The saturation field of the Hubbard model on a two-dimensional net with pentagons and three sites per cell

Spin-½ electrons move on an infinite two-dimensional lattice with sites A, B and C in each cell. Each cell's bonds, with the far end's cell offset in brackets, are of two types:
  α: A–B, B–C, B–A(1,0), C–B(1,1)
  β: B–B(0,1)
Coordination numbers are 2 for A and C, and 6 for B.

  H = −Σ_bonds t T_ij + Σ_sites U d_i,

with T_ij = Σ_σ (c†_iσ c_jσ + h.c.), n_i = n_i↑ + n_i↓ and d_i = n_i↑ n_i↓. Here t = 1 and U = 1. There is n = 1 electron per site. A field adds −ω times the total Sᶻ. What is the least ω = ω_c at which the state with all spins up is a ground state?

Bounds are rounded outwards (lower ones down, upper ones up), and Lanczos's values of Δ up. Percentages come from the printed bounds.

A lower bound on ω_c. The polarized state cannot hop, and is an eigenstate of H with energy 0 per site. If one flipped spin changes H by Δ, a dilute gas of them wins for ω < −Δ. Apply −S⁻_A + 3 S⁻_B, summed over the cells R with phase exp(ik·R) at k = (0, π). Lanczos's recursion from this state has the diagonal elements 0, 1, 1535/1536, ≈0.99840, ≈1.0028 and squared couplings 17.2, 3072/215, ≈12.108, ≈14.816. Numbers marked ≈ are rounded from exact fractions, which the later steps use. Two vectors give Δ = 0.5 − √(0.25 + 17.2) ≤ −3.6773, and further ones −4.9151, −5.3822 and −5.6648.
A larger basis has every configuration, up to translation, that H reaches in a few steps from a flip within one site. With 109 of them, the lowest Δ is about −4.459 at k = (0, 0), −5.129 at (0, π/2), −5.587 at (0, π), −5.596 at (π/2, π), −5.373 at (2π/3, −2π/3), −5.117 at (2π/3, 2π/3), −3.451 at (π, 0) and −4.774 at (π, π/2). At k = (π/2, π), the best of 144 values scanned, the proved bounds are:
steps | configurations | ω_c is at least
1 | 13 | 3.6786
2 | 47 | 5.0257
3 | 109 | 5.5961
4 | 193 | 5.8510
6 | 429 | 6.0645
8 | 755 | 6.1487
The flip can also fall apart. A hole at k = (π/2, −5π/6) changes H by at most −3.2639, and a distant down electron at k = (0, 0) by at most −3.0000, so ω_c ≥ 6.2639, which is better.

An upper bound. Spread the terms of one cell of H − ωSᶻ − μ Σ n_i over equivalent places in a cluster operator h, or in several (I, II, …). The whole is then a positive sum of symmetric copies of these, so if all spins up is lowest in each, it is an exact ground state. The table has the least ω for which this was proved, with each type of term's total shared equally and with the shares optimized. In equal sharing, each of several clusters counts once for every symmetric copy that it has per cell. The equivalent sites are A ~ C. Sites are named by position, so B10 is site B of cell (1,0).
row | sites | bonds | equal weights | optimized | excess over 6.2639 | seconds
(a) | A00 B00; B00 B01 | 1α; 1β | 11.511 | 7.406 | 18% | <0.1
(b) | A00 B00 B01 | 1α 1β | 8.393 | 7.353 | 17% | <0.1
(c) | B00 C00 B01 A11 | 2α 1β | 7.326 | 7.326 | 17% | <0.1
(d) | B00 C00 B01 B11 | 2α 1β | 7.810 | 7.252 | 16% | 0.2
(e) | B00 C00 B01 A11 B11 | 4α 1β | 7.253 | 6.553 | 4.6% | 0.2
(f) | B00 C00 B01 C01 A11 B11 | 5α 1β | 7.731 | 6.547 | 4.5% | 0.8
(g) | B00 C00 B01 C01 A11 B11 B12 | 6α 2β | 6.753 | 6.497 | 3.7% | 2

Row (a), with sites numbered from 1 as listed, has bonds α 12 in I and β 12 in II. At ω = 7.41 and μ = 0.5, take
  h on I = −4 T_12 + 2 d_1 − 0.12 d_2 − n_1 + 0.06 n_2 − 14.82 Sᶻ_1 − 3.93 Sᶻ_2.
  h on II = −T_12 + 1.12(d_1 + d_2)/2 − 0.56(n_1 + n_2)/2 − 3.48(Sᶻ_1 + Sᶻ_2)/2.
All spins up has −10.315 and −2.3. With Sᶻ lower by ½, 1, 3/2, … the lowest levels exceed that by about 0.002, 0.004, 9.97, 18.75 on I; 0.15, 0.0005, 1.89, 3.48 on II. So ω_c ≤ 7.41. The table's 7.406 has a separate certificate, not shown, with less rounded coefficients.

Row (b) has bonds α 12, β 23. At ω = 7.36 and μ = 0.5, take
  h = −4 T_12 − T_23 + 2 d_1 + 1.543 d_2 − 0.543 d_3 − n_1 − 0.771 n_2 + 0.271 n_3 − 14.72 Sᶻ_1 − 5.518 Sᶻ_2 − 1.842 Sᶻ_3.
All spins up has −12.54. The levels exceed that by about 0.02, 0.005, 1.60, 3.29, 13.31, 22.08. So ω_c ≤ 7.36. The table's 7.353 has a separate certificate.

Row (d) has bonds α 12 24, β 13. At ω = 7.26 and μ = 0.5, take
  h = −2.462 T_12 − 1.538 T_24 − T_13 + 2 d_2 + 0.734 d_1 + 0.283 d_3 − 0.017 d_4 − n_2 − 0.367 n_1 − 0.142 n_3 + 0.009 n_4 − 14.52 Sᶻ_2 − 4.052 Sᶻ_1 − 1.794 Sᶻ_3 − 1.414 Sᶻ_4.
All spins up has −12.39. The levels exceed that by about 0.05, 0.004, 0.54, 1.06, 3.19, 5.06, 14.14, 21.78. So ω_c ≤ 7.26. The table's 7.252 has a separate certificate.

Row (e) has bonds α 12 25 34 45, β 13. At ω = 6.56 and μ = 0.257, take
  h = −2.013(T_12 + T_34)/2 − 1.987(T_25 + T_45)/2 − T_13 + 2(d_2 + d_4)/2 + 1.022(d_1 + d_3)/2 − 0.022 d_5 − 0.514(n_2 + n_4)/2 − 0.385(n_1 + n_3)/2 + 0.128 n_5 − 13.12(Sᶻ_2 + Sᶻ_4)/2 − 5.005(Sᶻ_1 + Sᶻ_3)/2 − 1.555 Sᶻ_5.
All spins up has −10.611. The levels exceed that by about 0.002, 0.003, 0.005, 0.61, 2.45, 4.16, 7.77, 11.63, 15.74, 19.68. So ω_c ≤ 6.56. The table's 6.553 has a separate certificate.

Row (g) is best, and equal weights reach only 6.753. Result: 6.2639 ≤ ω_c ≤ 6.497. So no larger complex can lie more than 0.2331 per flip below the best of the trial states. The upper bound comes from row (g), by a separate certificate that is not shown.